Completing the square for He₂H₂⁵⁺ as a piece of the triangular lattice

Nuclei 1–4, of charges 2, 1, 1, 2, are fixed in the xy plane at (0,0), (2,0), (3,1) and (5,1), with x in units of 0.4 and y in units of 0.4√3. An electron in ℝ³, at distances r₁, …, r₄ from them, has H = −½Δ − 2/r₁ − 1/r₂ − 1/r₃ − 2/r₄ in atomic units. We bound its ground energy E from below by an inequality that holds point by point.

Bounds are rounded outwards (lower ones down, upper ones up). Gaps, and the percentages of them closed, come from the printed numbers.

For any real vector field F, ‖∇ψ + Fψ‖² ≥ 0 shows that E is at least the infimum of W = V + ½div F − ½|F|², V being H's potential. With unit vectors uᵢ pointing away from the nuclei, div uᵢ = 2/rᵢ. So F = 2u₁ + u₂ + u₃ + 2u₄ cancels V exactly, but reaches |F| = 6 far away and proves only E ≥ −18.

The point group C₂h makes the sites within {1,4} and {2,3} equivalent. The distances are
site | to 1 | to 2 | to 3 | to 4
1 | 0 | 0.8 | 1.39 | 2.12
2 | 0.8 | 0 | 0.8 | 1.39

Keep those cusps but let F = Σ fᵢuᵢ weaken with tᵢ = rᵢ/(rᵢ + 1). Then V + ½div F = Σ [(fᵢ − Zᵢ)/rᵢ + ½uᵢ·∇fᵢ], Zᵢ being the charges. Tuning the coefficients, and then searching among round ones nearby, gives
f₁ = 2 − 4.5t₁² + t₁t₂ − 0.5t₁t₃ + 0.5t₁t₄,
f₂ = 1 − 4t₂ − 2t₂² + 3t₂t₁ + 2.5t₂t₃ + 2.5t₂t₄,
and the others by symmetry. Far away every t is 1, so Σ fᵢ = 2×(−1.5) + 2×3 = 3 and W = −4.5. At some nearer points, in floating point, with W from the two rounded columns before it:
point | all tᵢ | all fᵢ | V + ½div F | ½F² | W
centroid | 0.51 0.29 0.29 0.51 | 1.02 0.71 0.71 1.02 | −5.247 | 0.000 | −5.247
midway 1–2 | 0.29 0.29 0.51 0.64 | 1.73 0.76 0.13 0.51 | −4.703 | 0.124 | −4.827
midway 1–3 | 0.41 0.29 0.41 0.59 | 1.40 0.76 0.46 0.71 | −4.868 | 0.489 | −5.357
1 beyond 1, seen from the centroid | 0.50 0.64 0.70 0.76 | 1.21 0.92 0.80 −0.10 | −1.596 | 3.950 | −5.546
1 beyond 2, seen from the centroid | 0.48 0.50 0.64 0.70 | 1.22 0.89 0.52 0.25 | −2.284 | 3.368 | −5.652
At a nucleus W stays finite, but can depend on the direction of approach: −4.51 ± 1.09 at 1 and −5.27 ± 0.29 at 2. The lowest value that a search finds is −5.785, at the distances 0.94, 0.48, 0.99, 1.5 from the nuclei. Points prove nothing between them, so interval arithmetic covers space, up to symmetry, with about 80000 boxes, and proves W ≥ −5.79 in all of them and beyond. Hence E ≥ −5.79.

W is concave in the coefficients, so tuning them is a convex problem. The proved floors below come from unrounded coefficients, tuned with a penalty on their size and a margin far away to spare boxes; the last column is the optimum without those, on sample points and uncertified. If ten million boxes give no proof, the penalty is raised, and the table counts only the last try. Gaps are measured from the top of −5.5221 ≤ E ≤ −5.5145, which 15 Sturmian shells give in 1.8 s.
terms in fᵢ | coefficients | E ≥ | gap/(−E) | boxes | time | optimum
tᵢ | 2 | −7.86 | 43% | 9000 | 0.3 s | −7.83
up to tᵢ² | 4 | −6.81 | 23% | 10000 | 0.2 s | −6.78
up to tᵢ⁴ | 8 | −6.5 | 18% | 60000 | 0.3 s | −6.47
up to tᵢ², tᵢtⱼ | 10 | −5.7 | 3.4% | 500000 | 1.6 s | −5.69
up to tᵢ³, tᵢtⱼ | 12 | −5.596 | 1.5% | 5000000 | 10 s | −5.594
up to tᵢ⁴, tᵢtⱼ, tᵢ²tⱼ, tᵢtⱼ² | 26 | −5.571 | 1.0% | 8000000 | 17 s | −5.559

From the optimum −6.78, two more powers of tᵢ close 24% of the gap, and the products tᵢtⱼ instead close 86%. Leaving out one product and its symmetric partners lowers the optimum −5.69 to −5.79 for t₁t₂ (0.8 apart), −5.77 for t₁t₃ (1.39 apart) and −5.74 for t₁t₄ (2.12 apart), but widens the fourth row's optimal gap by under a fifth for t₂t₃ (0.8 apart).